A lower bound worked in full for OBCHO with C–O2 at 2 Å, (4e, 4o)

The model geometry is planar Cs, with these bond lengths in Å: B–O1 1.20; B–C 1.58; C–O2 1.20; C–H 1.11. Angles: O1–B–C 180°, O2–C–B 121°, H–C–B 118°. From there C–O2 is set to 2 Å, the pieces moving rigidly. H is the Coulomb Hamiltonian of 4 electrons in the 4 natural orbitals of a ¹A′ CASSCF/def2-SVP solution, with 12 inner orbitals (11 a′, 1 a″) kept full.

Orbitals (Cs labels; main atomic weights):
1 (a′): σ(C–O2); O2 2p 57%, C 2p 33%
2 (a″): π(C–O2); O2 2p 55%, C 2p 42%
3 (a″): π*(C–O2); C 2p 51%, O2 2p 45%
4 (a′): σ*(C–O2); O2 2p 43%, C 2p 39%

With E_pq = Σ_σ a†_pσ a_qσ, and leaving out the constant energy of the nuclei and inner orbitals, H = Σ h_pq E_pq + ½ Σ (pq|rs)(E_pq E_rs − δ_qr E_ps). The integrals below, rounded to whole millihartrees (mEh), define this finite model, whose lower bounds say nothing about the continuum. Those not related to them by permutation symmetry are zero.
h₁₁ = −1947, h₂₂ = −1741, h₃₃ = −1654, h₄₄ = −1712, h₁₄ = 190, h₂₃ = 280
(11|11) = 536, (22|22) = 462, (33|33) = 470, (44|44) = 571, (11|22) = 454, (11|33) = 449, (11|44) = 543, (22|33) = 462, (22|44) = 469, (33|44) = 471
(12|12) = 24, (13|13) = 18, (14|14) = 213, (23|23) = 220, (24|24) = 23, (34|34) = 27
(11|14) = −65, (11|23) = −85, (12|13) = −1, (12|34) = 24, (13|24) = 20, (13|34) = 2, (14|22) = −63, (14|23) = 179, (14|33) = −41, (14|44) = −50, (22|23) = −90, (23|33) = −60, (23|44) = −68, (24|34) = 2

Enclose its lowest singlet energy E by a trial state and a certificate short enough to check.

Energy bounds are rounded outwards (lower ones down, upper ones up), and floors on eigenvalues and the certificate's constant are rounded down. Gaps come from the printed energies.

The determinant Φ with occupations |2200⟩ has E₀ = 2h₁₁ + 2h₂₂ + (11|11) + (22|22) + 4(11|22) − 2(12|12) = −4610. These orthogonal functions have its spin:
E₃₂²Φ/2, with coupling to Φ (23|23) = 220, lies −2h₂₂ + 2h₃₃ − (22|22) + (33|33) − 4(11|22) + 4(11|33) + 2(12|12) − 2(13|13) = 174 above it
E₄₁²Φ/2, with coupling to Φ (14|14) = 213, lies −2h₁₁ + 2h₄₄ − (11|11) + (44|44) − 4(11|22) + 4(22|44) + 2(12|12) − 2(24|24) = 567 above it
E₃₁²E₄₂²Φ/4, with coupling to Φ 0
E₃₂E₄₁Φ, with squared norm 4 and coupling to Φ −2(13|24) + 4(14|23) = 676
On Φ and these, H − E₀ has the lower triangle [0; 220, 174; 213, 0, 567; 0, 213, 220, 749; 676, 668, 668, 676, 3164]. The coefficients 1, −0.56, −0.28, 0.23, −0.07 give E ≤ −4610 − 332.5903/1.4645 ≤ −4837.10. Full CI, which is numerically exact, gives E ≤ −4853.764, so the correlation energy E₀ − E is 243.764 mEh.

On 4 electrons, H is a sum over pairs of K = (h + h′)/3 + v, where h and h′ act on the pair's two electrons and v is their repulsion. A singlet has on average 3 singlet and 3 triplet pairs. Each costs at least K's lowest eigenvalue for its spin (the D condition). The normalized pair 11 has 2×(−1947)/3 + 536 = −762.0, and 12 has (−1947 − 1741)/3 + 454 ± 24. Here are K's blocks, as rounded lower triangles, each with a floor on its eigenvalues that was proved by exact elimination.
Singlet 11, 14, 22, 23, 33, 44: [−762.0; −2.4, −463.7; 24.0, 0, −698.7; −1.4, 44.0, 4.7, −449.7; 18.0, 2.8, 220.0, 47.1, −632.7; 213.0, 18.9, 23.0, 2.8, 27.0, −570.3] ≥ −902.5
Singlet 12, 13, 24, 34: [−751.3; 7.3, −733.3; 0.3, 203.0, −659.0; 199.0, 24.3, 27.3, −624.0] ≥ −904.5
Triplet 12, 13, 24, 34: [−799.3; 9.3, −769.3; −0.3, −155.0, −705.0; −159.0, −20.3, 23.3, −678.0] ≥ −911.1
Triplet 14, 23: [−889.7; 4.0, −889.7] ≥ −893.7
So E ≥ −3×904.5 − 3×911.1 = −5446.8, a gap of 243% of the correlation energy.

Holes give the Q condition. The full shell has the Fock elements F₁₁ = −1947 + 536 + 2×454 − 24 + 2×449 − 18 + 2×543 − 213 = 1226, F₂₂ = −1741 + 462 + 2×454 − 24 + 2×462 − 220 + 2×469 − 23 = 1224, F₃₃ = −1654 + 470 + 2×449 − 18 + 2×462 − 220 + 2×471 − 27 = 1315, F₄₄ = −1712 + 571 + 2×543 − 213 + 2×469 − 23 + 2×471 − 27 = 1562, F₁₄ = −135 and F₂₃ = −177, and the energy tr(h + F) = −1727. Its 4 holes have −F for h and the same repulsion, and form 3 singlet and 3 triplet pairs.
Singlet 11, 14, 22, 23, 33, 44: [−281.3; −28.3, −173.3; 24.0, 0, −354.0; −1.4, 44.0, −43.8, −164.3; 18.0, 2.8, 220.0, −1.4, −406.7; 213.0, −7.1, 23.0, 2.8, 27.0, −470.3] ≥ −612.6
Singlet 12, 13, 24, 34: [−338.7; −27.0, −380.0; −18.0, 203.0, −436.7; 199.0, 6.0, −7.0, −461.0] ≥ −621.3
Triplet 12, 13, 24, 34: [−386.7; −25.0, −416.0; 18.0, −155.0, −482.7; −159.0, −2.0, −11.0, −515.0] ≥ −627.1
Triplet 14, 23: [−599.3; 4.0, −604.3] ≥ −606.6
So E ≥ −1727 − 3×621.3 − 3×627.1 = −5472.2, a gap of 254%.

Subtracting squares first does better. Let γ_pq = ⟨E_pq⟩ and Γ_pq,rs = Σ_στ ⟨a†_pσ a†_qτ a_sτ a_rσ⟩ = Γ_qp,sr = Γ_rs,pq in a real state, so that ⟨H⟩ = Σ h_pq γ_pq + ½ Σ (pr|qs) Γ_pq,rs. ‖B‖² is ⟨B†B⟩ summed over any spin components, P†_pq = a†_p↑a†_q↓ + a†_q↑a†_p↓ (one term if p = q), and σ_pq = a†_p σ a_q with Pauli's matrices.
s₁ = ‖E₁₄ + 0.73E₂₃ + 0.63E₃₂ + 0.43E₄₁‖² = 0.1849γ₁₁ + 0.3969γ₂₂ + 0.5329γ₃₃ + γ₄₄ + 1.1849Γ₁₄,₄₁ + 0.9298Γ₂₃,₃₂ + 0.86Γ₁₁,₄₄ + 1.8878Γ₁₂,₄₃ + 2.0018Γ₁₃,₄₂ + 0.9198Γ₂₂,₃₃
s₂ = ‖σ₁₁ + 0.2σ₁₄‖² = 3γ₁₁ + 0.12γ₄₄ + 1.2γ₁₄ − 3Γ₁₁,₁₁ − 0.08Γ₁₄,₁₄ − 0.04Γ₁₄,₄₁ − 1.2Γ₁₁,₁₄
s₃ = ‖P†₁₁ + 0.38P†₄₄ + 0.18P†₂₂‖² = 1.1768 − γ₁₁ − 0.0324γ₂₂ − 0.1444γ₄₄ + 0.5Γ₁₁,₁₁ + 0.0162Γ₂₂,₂₂ + 0.0722Γ₄₄,₄₄ + 0.18Γ₁₁,₂₂ + 0.38Γ₁₁,₄₄ + 0.0684Γ₂₂,₄₄
s₄ = ‖P†₂₂ + 0.49P†₃₃ − 0.29P†₂₃‖² = 1.4083 − 1.0841γ₂₂ − 0.3242γ₃₃ + 0.8642γ₂₃ + 0.5Γ₂₂,₂₂ + 0.0841Γ₂₃,₂₃ + 0.0841Γ₂₃,₃₂ + 0.12005Γ₃₃,₃₃ − 0.58Γ₂₂,₂₃ + 0.49Γ₂₂,₃₃ − 0.2842Γ₂₃,₃₃
s₅ = ‖E₁₄ + 0.31E₄₁ + 0.29E₃₂ + 0.24E₃₃‖² = 0.0961γ₁₁ + 0.0841γ₂₂ + 0.0576γ₃₃ + γ₄₄ + 0.1392γ₂₃ + 1.0961Γ₁₄,₄₁ + 0.0841Γ₂₃,₃₂ + 0.0576Γ₃₃,₃₃ + 0.62Γ₁₁,₄₄ + 0.58Γ₁₂,₄₃ + 0.1798Γ₁₃,₄₂ + 0.6288Γ₁₃,₄₃ + 0.1392Γ₂₃,₃₃
s₆ = ‖P†₁₂ + 0.46P†₃₄‖² = 2.4232 − γ₁₁ − γ₂₂ − 0.2116γ₃₃ − 0.2116γ₄₄ + Γ₁₂,₁₂ + Γ₁₂,₂₁ + 0.2116Γ₃₄,₃₄ + 0.2116Γ₃₄,₄₃ + 0.92Γ₁₂,₃₄ + 0.92Γ₁₂,₄₃

In ⟨H⟩ − 154s₁ − 6.8s₂ − 69s₃ − 58.3s₄ − 51s₅ − 16.1s₆, these coefficients change:
constant: −1.1768×69 − 1.4083×58.3 − 2.4232×16.1 ≥ −202.32
γ₁₁: −1947 − 0.1849×154 − 3×6.8 + 69 − 0.0961×51 + 16.1 ≈ −1915.68
γ₂₂: −1741 − 0.3969×154 + 0.0324×69 + 1.0841×58.3 − 0.0841×51 + 16.1 ≈ −1724.87
γ₃₃: −1654 − 0.5329×154 + 0.3242×58.3 − 0.0576×51 + 0.2116×16.1 ≈ −1716.7
γ₄₄: −1712 − 154 − 0.12×6.8 + 0.1444×69 − 51 + 0.2116×16.1 ≈ −1904.45
γ₁₄: 380 − 1.2×6.8 = 371.84
γ₂₃: 560 − 0.8642×58.3 − 0.1392×51 ≈ 502.52
Γ₁₁,₁₁: 268 + 3×6.8 − 0.5×69 = 253.9
Γ₁₂,₁₂: 454 − 16.1 = 437.9
Γ₁₂,₂₁: 24 − 16.1 = 7.9
Γ₁₄,₁₄: 543 + 0.08×6.8 ≈ 543.54
Γ₁₄,₄₁: 213 − 1.1849×154 + 0.04×6.8 − 1.0961×51 ≈ −25.1
Γ₂₂,₂₂: 231 − 0.0162×69 − 0.5×58.3 ≈ 200.73
Γ₂₃,₂₃: 462 − 0.0841×58.3 ≈ 457.1
Γ₂₃,₃₂: 220 − 0.9298×154 − 0.0841×58.3 − 0.0841×51 ≈ 67.62
Γ₃₃,₃₃: 235 − 0.12005×58.3 − 0.0576×51 ≈ 225.06
Γ₃₄,₃₄: 471 − 0.2116×16.1 ≈ 467.59
Γ₃₄,₄₃: 27 − 0.2116×16.1 ≈ 23.59
Γ₄₄,₄₄: 285.5 − 0.0722×69 ≈ 280.52
Γ₁₁,₁₄: −130 + 1.2×6.8 = −121.84
Γ₁₁,₂₂: 24 − 0.18×69 = 11.58
Γ₁₁,₄₄: 213 − 0.86×154 − 0.38×69 − 0.62×51 = 22.72
Γ₁₂,₃₄: 40 − 0.92×16.1 ≈ 25.19
Γ₁₂,₄₃: 358 − 1.8878×154 − 0.58×51 − 0.92×16.1 ≈ 22.89
Γ₁₃,₄₂: 358 − 2.0018×154 − 0.1798×51 ≈ 40.55
Γ₁₃,₄₃: −82 − 0.6288×51 ≈ −114.07
Γ₂₂,₂₃: −180 + 0.58×58.3 ≈ −146.19
Γ₂₂,₃₃: 220 − 0.9198×154 − 0.49×58.3 ≈ 49.78
Γ₂₂,₄₄: 23 − 0.0684×69 ≈ 18.28
Γ₂₃,₃₃: −120 + 0.2842×58.3 − 0.1392×51 ≈ −110.53
Sharing each, unrounded, among its equal moments gives new integrals, and a new K.
Singlet 11, 14, 22, 23, 33, 44: [−769.32; 1.49, −754.93; 11.58, 0, −748.45; −1.41, 44.00, 15.08, −622.47; 18.00, 2.83, 49.78, 40.29, −694.34; 22.72, 16.93, 18.28, 2.83, 27.00, −708.59] ≥ −778.56
Singlet 12, 13, 24, 34: [−767.72; −2.25, −743.79; −1.03, 44.28, −717.77; 24.04, 6.94, 17.75, −715.86] ≥ −778.59
Triplet 12, 13, 24, 34: [−783.52; −0.25, −779.79; 1.03, 3.72, −763.77; 1.15, −2.94, 13.75, −763.05] ≥ −783.70
Triplet 14, 23: [−704.73; 4.00, −757.71] ≥ −758.02
So E ≥ −202.32 − 3×778.59 − 3×783.70 = −4889.19, a gap of 15%, and with the short trial state −4889.19 ≤ E ≤ −4837.10.

What each square buys, with the weights optimized afresh each time:
square | E ≥ with those up to it | E ≥ with all but it
s₁ | −4973.2 | −5415
s₂ | −4947.3 | −4913.0
s₃ | −4923.8 | −4921.3
s₄ | −4904.0 | −4923.2
s₅ | −4899.8 | −4904.0
s₆ | −4888.8 | −4899.8

A semidefinite program over all squares of aa, a†a† and a†a (DQG) certifies −4860.47 (a gap of 2.8%, in 0.02 s). Adding T1 and T2′, the sums of two squares of cubic operators whose three-electron terms cancel, gives −4855.053 (a gap of 0.53%, in 0.05 s).